Three-spin clusters in a Heisenberg magnet on an infinite chain of linked triangles

Site i has spin sᵢ and spin vector Sᵢ (ħ = 1). H is the sum of h over all shifts of the site numbers by multiples of 3. Enclose the ground-state energy per cell, e₀, for
  (a) h = 2S₁·S₂ + 2S₁·S₃ + 3S₂·S₃ + 4S₃·S₄, with all spins 1/2
  (b) h = 2S₁·S₂ + S₁·S₃ + 4S₂·S₃ + 4S₃·S₄, with all spins 1/2
  (c) h = 3S₁·S₂ + 3S₁·S₃ + 3S₂·S₃ + 4S₃·S₄, with all spins 1/2
  (d) h = 2S₁·S₂ + S₁·S₃ + 2S₂·S₃ + S₃·S₄, with all spins 1/2

Bounds are rounded outwards (lower ones down, upper ones up). Percentages come from the rounded numbers as printed.

(a) Giving each term its own lowest eigenvalue, e₀ ≥ −33/4. On the doublets of three spins ½, the swaps 2Sᵢ·Sⱼ + ½ act as reflections in mirrors 60° apart. So a cluster with couplings u, v, w has the levels −(u + v + w)/4 ± R/2, with R² = u² + v² + w² − uv − uw − vw, and a quartet at (u + v + w)/4. Translates of a term count as the same term. Split h into these parts:
  (5/3)S₁·S₂ + (5/3)S₁·S₃ + (5/3)S₂·S₃ has R² = 25/9 + 25/9 + 25/9 − 25/9 − 25/9 − 25/9 = 0, minimum −5/4
  (1/3)S₁·S₃ + (2/3)S₃·S₄ has R² = 1/9 + 4/9 − 2/9 = 1/3, minimum −1/4 − √3/6
  (4/3)S₂·S₃ + (8/3)S₃·S₄ has R² = 16/9 + 64/9 − 32/9 = 16/3, minimum −1 − 2√3/3
  (2/3)S₃·S₄ + (1/3)S₄·S₅ has R² = 4/9 + 1/9 − 2/9 = 1/3, minimum −1/4 − √3/6
The shared terms add up: 5/3 + 1/3 = 2 for S₁·S₂, S₁·S₃; 5/3 + 4/3 = 3 for S₂·S₃; 2/3 + 8/3 + 2/3 = 4 for S₃·S₄. So e₀ ≥ −11/4 − √3 ≥ −4.4821.

For an upper bound, take the state, repeated every six sites, with
  S₃ + S₅ (spin 1) and S₂ + S₄ (spin 1) coupled to spin 0, with scalar product −2
  the singlet S₆·S₇ = −3/4
In a group of sites at its largest spin p, Sᵢ acts as sᵢ/p times the group's spin, and an inner bond gives sᵢsⱼ. A bond between separate factors of the state gives ⟨Sᵢᶻ⟩⟨Sⱼᶻ⟩. Two cells give e₀ ≤ [3·(−1/2) + 4·(−1/2) + 2·(−1/2) + 4·(−3/4)]/2 = −15/4 = −3.75.

Hence −4.4821 ≤ e₀ ≤ −3.75, a gap of 20% of the trial energy's depth below the spectrum's mean (at 0). A ring of 12 sites gives −3.936 (uncertified).

(b) Term by term, e₀ ≥ −33/4. Split h into these parts:
  S₁·S₂ + S₁·S₃ + S₂·S₃ has R² = 1 + 1 + 1 − 1 − 1 − 1 = 0, minimum −3/4
  3S₂·S₃ + 3S₃·S₄ has R² = 9 + 9 − 9 = 9, minimum −3
  S₃·S₄ + S₄·S₅ has R² = 1 + 1 − 1 = 1, minimum −1
Here 1 + 1 = 2 for S₁·S₂; 1 + 3 = 4 for S₂·S₃; 3 + 1 = 4 for S₃·S₄. So e₀ ≥ −19/4 = −4.75.

For an upper bound, take the state, repeated every six sites, with
  S₂ + S₄ (spin 1) and S₃ coupled to spin 1/2 up, with scalar product −1 and ⟨S₂ᶻ⟩ = ⟨S₄ᶻ⟩ = 1/3, ⟨S₃ᶻ⟩ = −1/6
  S₆ and S₅ + S₇ (spin 1) coupled to spin 1/2 down, with scalar product −1 and ⟨S₅ᶻ⟩ = ⟨S₇ᶻ⟩ = −1/3, ⟨S₆ᶻ⟩ = 1/6
The moments follow from a rule: if spins p and q are coupled to total spin S with Sᶻ = S, the first has the mean z component [S(S+1) + p(p+1) − q(q+1)]/(2S + 2). Two cells give e₀ ≤ [2·(−1/3)·(1/3) + (−1/3)·(−1/6) + 4·(−1/2) + 4·(−1/2) + 2·(1/3)·(−1/3) + (1/3)·(1/6) + 4·(−1/2) + 4·(−1/2)]/2 = −25/6 ≤ −4.1666.

Hence −4.75 ≤ e₀ ≤ −4.1666, a gap of 14% of the trial energy's depth below the spectrum's mean (at 0). A ring of 12 sites gives −4.438.

(c) Term by term, e₀ ≥ −39/4. Split h into these parts:
  (7/3)S₁·S₂ + (7/3)S₁·S₃ + (7/3)S₂·S₃ has R² = 49/9 + 49/9 + 49/9 − 49/9 − 49/9 − 49/9 = 0, minimum −7/4
  (2/3)S₁·S₃ + (4/3)S₃·S₄ has R² = 4/9 + 16/9 − 8/9 = 4/3, minimum −1/2 − √3/3
  (2/3)S₂·S₃ + (4/3)S₃·S₄ has R² = 4/3, minimum −1/2 − √3/3
  (4/3)S₃·S₄ + (2/3)S₄·S₅ has R² = 16/9 + 4/9 − 8/9 = 4/3, minimum −1/2 − √3/3
Here 7/3 + 2/3 = 3 for S₁·S₂, S₁·S₃, S₂·S₃; 4/3 + 4/3 + 4/3 = 4 for S₃·S₄. So e₀ ≥ −13/4 − √3 ≥ −4.9821.

For an upper bound, take the state, repeated every six sites, with
  S₃ + S₅ (spin 1) and S₂ + S₄ (spin 1) coupled to spin 0, with scalar product −2
  the singlet S₆·S₇ = −3/4
Two cells give e₀ ≤ [3·(−1/2) + 4·(−1/2) + 3·(−1/2) + 4·(−3/4)]/2 = −4.

Hence −4.9821 ≤ e₀ ≤ −4, a gap of 25% of the trial energy's depth below the spectrum's mean (at 0). A ring of 12 sites gives −4.220.

(d) Term by term, e₀ ≥ −9/2. Split h into these parts:
  (3/2)S₁·S₂ + S₁·S₃ + (3/2)S₂·S₃ has R² = 9/4 + 1 + 9/4 − 3/2 − 9/4 − 3/2 = 1/4, minimum −5/4
  (1/2)S₂·S₃ + (1/2)S₃·S₄ has R² = 1/4 + 1/4 − 1/4 = 1/4, minimum −1/2
  (1/2)S₃·S₄ + (1/2)S₄·S₅ has R² = 1/4, minimum −1/2
Here 3/2 + 1/2 = 2 for S₁·S₂, S₂·S₃; 1/2 + 1/2 = 1 for S₃·S₄. So e₀ ≥ −9/4 = −2.25.

For an upper bound, take the state, repeated every six sites, with
  the singlets S₁·S₂ = S₃·S₄ = S₅·S₆ = −3/4
Two cells give e₀ ≤ [2·(−3/4) − 3/4 + 2·(−3/4)]/2 = −15/8 = −1.875.

Hence −2.25 ≤ e₀ ≤ −1.875, a gap of 20% of the trial energy's depth below the spectrum's mean (at 0). A ring of 12 sites gives −2.075.